A one-dimensional cluster A₂B₂ with contact forces

The real line holds two bosons A of mass 1 and two bosons B of mass 1. H = Σpᵢ²/2mᵢ + Σgᵢⱼδ(xᵢ − xⱼ) over six pairs (ħ = 1), where g(AA) = −1, g(AB) = −3 and g(BB) = −3. Is A₂B₂ stable, and where is the bottom E of its spectrum?

Decimal bounds, including those on the margin of stability, are rounded outwards (lower ones down, upper ones up). Percentages come from the printed bounds.

A pair of reduced mass μ has the cusp exp(−κ|x|), with κ = −μg: κ(AA) = 1 × 1/2 = 1/2, κ(AB) = 3 × 1/2 = 3/2 and κ(BB) = 3 × 1/2 = 3/2. So A₂ is bound at −½ × 1/2 × 1 = −1/4, AB is bound at −½ × 3/2 × 3 = −9/4 and B₂ is bound at −½ × 3/2 × 3 = −9/4.

Hall–Post: the internal kinetic energy is the sum of the pairs' relative ones with weights (mᵢ + mⱼ)/4, and each weight divides that pair's energy. That gives E ≥ −(1/4)/(1/2) − 4 × (9/4)/(1/2) − (9/4)/(1/2) = −23.

Barta: E is at least the least Hψ/ψ of any positive ψ. The product ψ of the six cusps cancels every δ, and decays in each gap at the rate a = Σκ of the pairs spanning it. With vᵢ = −∂ᵢ ln ψ/mᵢ, the four orderings up to reflection have
ordering | a | v | Hψ/ψ = −Σ½mv² | probability
AABB | 7/2, 6, 9/2 | −7/2, −5/2, 3/2, 9/2 | −49/8 − 25/8 − 9/8 − 81/8 = −41/2 | 105/361
ABAB | 7/2, 5, 9/2 | −7/2, −3/2, 1/2, 9/2 | −49/8 − 9/8 − 1/8 − 81/8 = −35/2 | 126/361
ABBA | 7/2, 5, 7/2 | −7/2, −3/2, 3/2, 7/2 | −49/8 − 9/8 − 9/8 − 49/8 = −29/2 | 81/361
BAAB | 9/2, 5, 9/2 | −9/2, −1/2, 1/2, 9/2 | −81/8 − 1/8 − 1/8 − 81/8 = −41/2 | 49/361
The least value, in AABB and BAAB, proves E ≥ −41/2 = −20.5000. The probabilities go as 1/Πa, halved for ABBA and BAAB with no separate mirror image, and averaging gives E ≤ −13073/722 ≤ −18.1066.

The v need not be a gradient. Squaring ∂ᵢ + mᵢvᵢ proves E ≥ −max Σ½mv² whenever the separation speeds of two neighbours, before and after their exchange, add up to at least −2g: 2 for AA, 6 for AB and 6 for BB. The optimum rounds to this, with v reversed and negated in mirror images.
ordering | v | Σ½mv²
AABB | −3.3, −2.3, 1.31, 4.31 | 18.2361
ABAB | −3.76, −1.5, 0.89, 4.39 | 18.2259
ABBA | −4, −1.5, 1.5, 4 | 18.25
BAAB | −4.24, −0.5, 0.5, 4.24 | 18.2276
In ABAB, for instance, AB has 2.26 + 3.74 = 6 with BAAB, BA has 2.39 + 3.61 = 6 with AABB and AB has 3.5 + 2.5 = 6 with ABBA. Hence E ≥ −18.25.

For an upper bound, let the rate in a gap depend freely on the two groups that it separates: a = 3.7 for A–AB₂, 4.4 for B–A₂B, 5.8 for A₂–B₂ and 5.1 for AB–AB.
ordering | probability | v | Σ½mv² | contacts Σga
AABB | 0.3038 | −3.7, −2.1, 1.4, 4.4 | 19.71 | −3.7 − 17.4 − 13.2 = −34.3
ABAB | 0.3455 | −3.7, −1.4, 0.7, 4.4 | 17.75 | −11.1 − 15.3 − 13.2 = −39.6
ABBA | 0.2054 | −3.7, −1.4, 1.4, 3.7 | 15.65 | −11.1 − 15.3 − 11.1 = −37.5
BAAB | 0.1453 | −4.4, −0.7, 0.7, 4.4 | 19.85 | −13.2 − 5.1 − 13.2 = −31.5
The unrounded entries give E ≤ −18.1626, and sums of 3, 8 and 24 such functions, with identical particles told apart and then symmetrized, give −18.1838, −18.1912 and −18.1938 (0.67 s).

Against E ≤ −18.1938, relative gaps are 26% for Hall–Post, 13% for Barta and 0.22% for the unrounded v, whose bound is −18.2340 (8 ms). Uncertified, the optimum's multipliers (and the trial state) give probability 0.341 (0.346) to ABAB, 0.320 (0.311) to AABB and 0.187 (0.198) to ABBA, the trial state's three likeliest orderings, while ⟨δ⟩ is 1.78 (1.82) for AA, 2.29 (2.28) for AB and 2.41 (2.40) for BB.

The same bound on the fragments gives thresholds of −9 for A + AB₂, at least −5.8196 for B + A₂B, −9/2 for AB + AB and −5/2 for A₂ + B₂. So A₂B₂ is stable, by at least 9.1938 and at most 9.2340, against A + AB₂.